Ground state of 10 particles with the Coulomb repulsion 1/r on a spherical cap

10 identical classical particles lie on the part z ≥ −1/2 of the sphere ρ² + z² = 1 (ρ is the distance from the z axis). Each of the 45 pairs adds v = 1/r, with r the straight-line distance. Enclose the lowest energy E₀ over all configurations.

Bounds, including the cost of any other n, are rounded outwards (lower ones down, upper ones up). Gaps come from the printed bounds.

The tangent in r² at r = 1.49 gives v ≥ 1.0067 − 0.15116r² (rounded outwards). All points lie in a ball of squared radius 1, so Σ_pairs r² ≤ 100, and E₀ ≥ 30.18. A regular 10-gon at ρ = 1 has the distances 0.618, 1.176, 1.618, 1.902, 2. Unrounded, they give v = 1.618, 0.8507, 0.6180, 0.5257, 0.5000, so E₀ ≤ 38.63.

The best of 600 numerical descents (point group Cs), with its particles grouped by place on the meridian, and with distances and energies from the unrounded positions:
particles | ρ | z | azimuths φ (°) | nearest r | Σv within
1 | 0.036 | 0.999 | 214 | 1.038 | 0
4 | 0.88 to 0.91 | 0.42 to 0.48 | 81 170 257 347 | 1 to 1.05 | 4.2918
5 | 0.866 | −0.5 | 0 67 138 214 290 | 0.96 to 1.06 | 7.9608
Pairs between rows add 3.8195 (1 with 2), 2.8862 (1 with 3), 13.9845 (2 with 3). The total, verified and rounded up, gives E₀ ≤ 32.943.

Let K(x, x′) = Σ_m K_m(s, s′) cos m(φ − φ′), s being the place on the meridian. If each K_m is a positive semidefinite form in a few functions of s, then Σ_ij K, with i = j included, is a sum of squares. Subtracting it and sharing the one-body terms among the pairs gives E₀ ≥ 45 min [v − 2K(x, x′) + W(x) + W(x′)] with W = −K(x, x)/9. With functions adapted to the trial configuration above, a semidefinite program picks K at sampled positions, and the minimum is then bounded rigorously on small cells that cover all positions. Its dual, the relaxed optimum, is a pair distribution that no configuration need have. The table gives its (uncertified) particle count and mean z in zones cut midway between the rows above, omitting zones with under 0.01 and merging neighbours whose means nearly coincide. Gaps are relative to 10a|v′(a)| = 10.0, with a = 1.00 the median nearest distance.
functions for m = 0, 1, … | relaxed optimum | lower bound | gap | seconds
3 1 1 | 3.4 at 0.79, 6.6 at −0.47 | 30.17 | 28% | 6.8
4 2 2 1 | 0.32 at 0.94, 4.57 at 0.53, 5.11 at −0.5 | 32.439 | 5.0% | 7.2
5 4 3 2 2 | 0.85 at 1, 4.34 at 0.44, 4.81 at −0.5 | 32.867 | 0.76% | 6.8
7 5 5 4 3 3 2 1 | 1 at 1, 4.33 at 0.41, 4.67 at −0.5 | 32.877 | 0.66% | 6.5
9 8 7 6 6 5 4 4 3 2 1 | 1 at 1, 4.32 at 0.41, 4.68 at −0.5 | 32.882 | 0.61% | 10

A harmonic costs nothing on a thin ring where its own sum vanishes. On the trial's largest row, the unrounded angles give Σ_ij cos m(φ − φ′) = 0.03, 0.0001, 0.001, 0.49, 23.48, 1.07, 0.02, 0.04, 2.27, 19.34 for m = 1 to 10. Of the best kernel's gap of 0.061 (with shares from unrounded values), 68% is the trial's Σ_ij K, led by m = 4 (23%), m = 0 (19%), m = 5 (17%) and m = 1 (5%). Passing from sampled positions to whole cells loses 1%, and the rest is pairs above the minimum.

The number n of particles with z > cos(25π/48) ≈ −0.065 is 5 in the trial and 5.32 in the best kernel's relaxed optimum. Once n is fixed, pairs with two, one or no particles there can have separate minima. For n = 5 a new kernel gives 10 × 0.719279 + 25 × 0.733563 + 10 × 0.736574 ≥ 32.897. One more kernel is made for n = 0 to 4 together and one for n = 6 to 10 together (17 s in all), and each n takes the best bound from any kernel, the earlier ones included:
n | E, at least
0 to 2 | 33.206
3 | 33.107
4 | 32.995
5 | 32.897
6 | 32.964
7 | 33.114
8 to 10 | 33.234
Every ground state thus has n = 5, and any other n costs at least 0.021 more. In all, 32.897 ≤ E₀ ≤ 32.943, a gap of 0.46% against the tangent's 28%.